Three qubits on a triangle with ZZ coupling, and one mode with transverse coupling

With Pauli matrices X, Y, Z and an untruncated oscillator a, in units of a's quantum,
H = 1.5(Z₁ + Z₂ + Z₃) + 0.25(Z₁Z₂ + Z₁Z₃ + Z₂Z₃) + a†a + 0.4(X₁ − X₂ + X₃)(a + a†).
Bound the ground energy E from below, by sums of squares and by constraints on the ground state's moments.

Bounds are rounded outwards (lower ones down, upper ones up). Gaps and percentages come from the printed numbers.

H is real and commutes with Z₁Z₂Z₃(−1)^(a†a) and the relabelling (3 → 1, 1 → 3). A Ritz state with up to 10 quanta gives E ≤ −3.95933535, which is S ≈ 0.209 below the uncoupled level at −3.750. Dropping the square A†A with A = 0.4(X₁ − X₂ + X₃) + a leaves −0.48 + 1.5(Z₁ + Z₂ + Z₃) + 0.32(X₁X₂ − X₁X₃ + X₂X₃) + 0.25(Z₁Z₂ + Z₁Z₃ + Z₂Z₃), so E ≥ −4.2994, a gap of 1.6 S.

Any other squares A†A may be dropped too, if what remains acts on the qubits alone. Letting A combine a, a† and qubit operators of the same symmetry gives −3.9675, closing 98% of that gap. Further terms in A, the best pair first, with the runners-up in brackets:
X₁X₃a and X₁X₃a†: −3.95954, 99.9% closed (in their place, the pair with Z₁Z₃a would reach about −3.96074 and that with X₁Z₂X₃a −3.96105).

Pruned and rounded, such a certificate is H = R + Σ Qᵢⱼvᵢ†vⱼ, with Q positive semidefinite and given by its lower triangle:
v = (X₁ + X₃, i(Y₁ + Y₃), X₂, iY₂, a, a†),
Q = [0.225; −0.182, 0.169; −0.145, 0.11, 0.305; 0.11, −0.101, −0.256, 0.236; 0.281, −0.129, −0.281, 0.13, 0.866; 0.119, −0.129, −0.119, 0.13, 0, 0.134].
Expanding reproduces H's terms with oscillators, here up to adjoints and relabelling:
X₁a: 0.281 + 0.119 = 0.4
X₂a: −0.281 − 0.119 = −0.4
a†a: 0.866 + 0.134 = 1
iY₁a: 0.129 − 0.129 = 0
iY₂a: −0.13 + 0.13 = 0
What remains is R = −1.463 + 1.136(Z₁ + Z₃) + 0.988Z₂ + 0.29(X₁X₂ + X₂X₃) + 0.202(Y₁Y₂ + Y₂Y₃) + 0.25(Z₁Z₂ + Z₁Z₃ + Z₂Z₃) − 0.45X₁X₃ − 0.338Y₁Y₃, whose lowest eigenvalue gives E ≥ −3.986. This short version closes 92% of the first gap.

Allowing every A that is linear in the oscillator is the same as minimizing ⟨H⟩ over moments of degree 2 with all ⟨A†A⟩ ≥ 0, and gives −3.9593370. An eigenstate also has ⟨[H, O]⟩ = 0.
A ground state has ⟨O†[H, O]⟩ ≥ 0 as well, since O cannot lower its energy. One case limits the fourth moment:
O = a²: ⟨0.8(X₁a†²a − X₂a†²a + X₃a†²a) + 2a†²a²⟩ ≤ 0.

In the table O runs over the products whose commutator fits the degree, and ⟨Oᵢ†[H, Oⱼ]⟩ is a positive matrix. A row keeps the bound from a subset of its constraints if that came out higher.
constraints | moments | lower bound | gap/S | time
degree 2: squares | 67 | −3.9593370 | 7.9e-6 | 10 ms
and [H, O] | 67 | −3.95933546 | 5.3e-7 | 20 ms
and O†[H, O] | 67 | −3.95933546* | 5.3e-7 | 0.1 s
degree 4: squares alone | 161 | −3.9593370 | 7.9e-6 | 60 ms
and O†[H, O] for O = a² | 161 | −3.9593365 | 5.5e-6 | 70 ms
and [H, O] | 161 | −3.95933544 | 4.3e-7 | 80 ms
and O†[H, O] | 161 | −3.95933544* | 4.3e-7 | 1 s
*Proved, but the solver was too inaccurate to tell whether these constraints give more.
Squares of degree 4 alone gain nothing, as their quartic terms cannot cancel. The solver's residuals are bounded with the ground state's ‖aᵏψ‖ ≤ 1.2ᵏ, which follows from taking those powers for O. Maximizing ⟨H⟩ under the last row's constraints gives E ≤ −3.959316 with no trial state.

With ⟨H⟩ held below the Ritz bound, the sixth row encloses these moments of the equal mixture of ground states:
moment | first row's optimum (uncertified) | proved
⟨Z₁⟩ | −0.936 | [−0.9356, −0.9355]
⟨Z₂⟩ | −0.936 | [−0.9356, −0.9355]
⟨Z₁Z₂⟩ | 0.879 | [0.8793, 0.8794]
⟨Z₁Z₃⟩ | 0.879 | [0.8793, 0.8794]
⟨X₁a⟩ | −0.235 | [−0.2352, −0.2351]
⟨X₂a⟩ | 0.235 | [0.2351, 0.2352]
⟨a²⟩ | 0.282 | [0.2822, 0.2823]
⟨a†a⟩ | 0.156 | [0.1556, 0.1557]